The monomer–dimer gas on a two-dimensional net with coordination 6

The infinite net has sites A, B and C in each cell (r₁,r₂). The bonds are A–A(0,1), A–B, A–B(1,0), A–C, A–C(0,−1), B–B(0,1), B–C, B–C(−1,0), C–C(0,1) and their translates, where a bare letter means cell 0. Dimers cover bonds, no two sharing a site, with activity z = 1. Bound the pressure p = lim (ln Z)/N per site.

Bounds are rounded outwards (lower ones down, upper ones up). Gaps and percentages come from the printed numbers.

By Heilmann–Lieb the matching polynomial's roots are real, with squares x ≤ 4(6 − 1) = 20. So p is the mean of g(x) = ½ ln(1 + x), whose derivatives alternate in sign. By Godsil, ⟨xᵏ⟩ counts closed walks of length 2k on the tree of self-avoiding paths.

From A or C, the paths of 1, 2, … steps number 6, 30, 140, 638, 2878, and the closed walks of 2, 4, … steps 6, 6² + 6×5 = 66, 6³ + 2×6×30 + 6×5² + 140 = 866, then 12364 and 185496.
From B, the paths of 1, 2, … steps number 6, 30, 146, 654, 2902, and the closed walks of 2, 4, … steps 6, 6² + 6×5 = 66, 6³ + 2×6×30 + 6×5² + 146 = 872, then 12566 and 190296.
With four rings of 3 bonds per cell, the mean first departs from that on the tree of all non-reversing paths at k = 3: 876 − 6×4/3 = 868.

For k = 0, 1, …, the moments mₖ = ⟨xᵏ⟩ begin 1, 6, 66, 868, 37294/3, 187096, 2908492, 138762656/3. The means of (20 − x)xᵏ begin 14, 54, 452, 14786/3, 184592/3, 833428.

A Gauss, Radau or Lobatto rule replaces the spectrum by a few weighted nodes with the same moments up to order K, fixing none, one or both ends of x's range as nodes. The others are the roots of a polynomial that is orthogonal under the weight which vanishes at those ends. The rule integrates a Hermite interpolant of g, whose remainder has one sign, so rules with a node at 0 give lower bounds and the others upper bounds.
K = 1: Lobatto gives (7/10) g(0) + (3/10) g(20), so p ≥ 0.456.
   Gauss gives g(6), so p ≤ 0.973.
K = 2: Radau gives (5/11) g(0) + (6/11) g(11), so p ≥ 0.677.
   Radau gives (98/113) g(27/7) + (15/113) g(20) ≈ 0.6853 + 0.2021, so p ≤ 0.888.
K = 3: Lobatto gives (853/2260) g(0) + 0.5547 g(226/27) + (213/3140) g(20) ≈ 0 + 0.6206 + 0.1033, so p ≥ 0.723.
   Gauss, from the roots of 15x² − 236x + 426, gives 0.6613 g(2.080) + 0.3387 g(13.65) ≈ 0.372 + 0.455, so p ≤ 0.827.
K = 4: Radau, from the roots of 213x² − 4325x + 16761, gives 0.2905 g(0) + 0.4766 g(5.214) + 0.2329 g(15.09) ≈ 0 + 0.4353 + 0.3235, so p ≥ 0.758.
   Radau, from the roots of 2559x² − 33445x + 46383, gives 0.5852 g(1.577) + 0.3784 g(11.49) + 0.03642 g(20) ≈ 0.2770 + 0.4777 + 0.0554, so p ≤ 0.811.
K = 5: Lobatto, from the roots of 139149x² − 2463522x + 7920239, gives 0.2572 g(0) + 0.4475 g(4.222) + 0.2753 g(13.48) + 0.01995 g(20) ≈ 0 + 0.370 + 0.368 + 0.030, so p ≥ 0.768.
   Gauss, from the roots of 43821x³ − 1090860x² + 6611741x − 5710314, gives 0.4780 g(1.032) + 0.35093 g(7.9196) + 0.1711 g(15.94) ≈ 0.1695 + 0.3840 + 0.2421, so p ≤ 0.796.

Gaps are relative to the last row's midpoint, p ≈ 0.783, and K = 9 is skipped.
K | p ≥ | p ≤ | gap/p
6 | 0.776 | 0.792 | 2.0%
7 | 0.7789 | 0.7871 | 1.0%
8 | 0.7813 | 0.7859 | 0.59%
10 | 0.7827 | 0.7843 | 0.20%
11 | 0.78295 | 0.78381 | 0.11%
These rules and 11 exact moments took 2 s. The Mayer series begins 3 − 33/2 + 434/3 − 18647/12 ≈ −1423, with growing terms. Over a range of z, K = 8 gives:
z | p ≥ | p ≤
1/4 | 0.383085 | 0.383164
1/2 | 0.56399 | 0.56482
1 | 0.7813 | 0.7859
2 | 1.026 | 1.043
4 | 1.290 | 1.330
10 | 1.656 | 1.744

The covered share of the sites is ρ = ⟨zx/(1 + zx)⟩. Its derivatives in x alternate too, and the rules without the top node are Padé approximants. These are the first few.
ρ ≤ 6z/(1 + 6z) ≤ 0.8572
ρ ≥ 6z/(1 + 11z) = 0.5000
ρ ≤ (90z + 426z²)/(15 + 236z + 426z²) ≤ 0.7622
ρ ≥ (1278z + 11892z²)/(213 + 4325z + 16761z²) ≥ 0.6183
ρ ≤ (262926z + 3652974z² + 5710314z³)/(43821 + 1090860z + 6611741z² + 5710314z³) ≤ 0.7154
K = 11 gives 0.6784 ≤ ρ ≤ 0.6833. The Bethe approximation, which ignores rings, gives p ≈ 0.7850, and that lies 0.15% of p above the upper bound. As z → ∞, the upper rule for ½⟨ln x⟩ puts the entropy of close-packed dimers at most 0.5257 per site, where the Brègman–Kahn–Lovász bound ln(6!)/12 is 0.5483.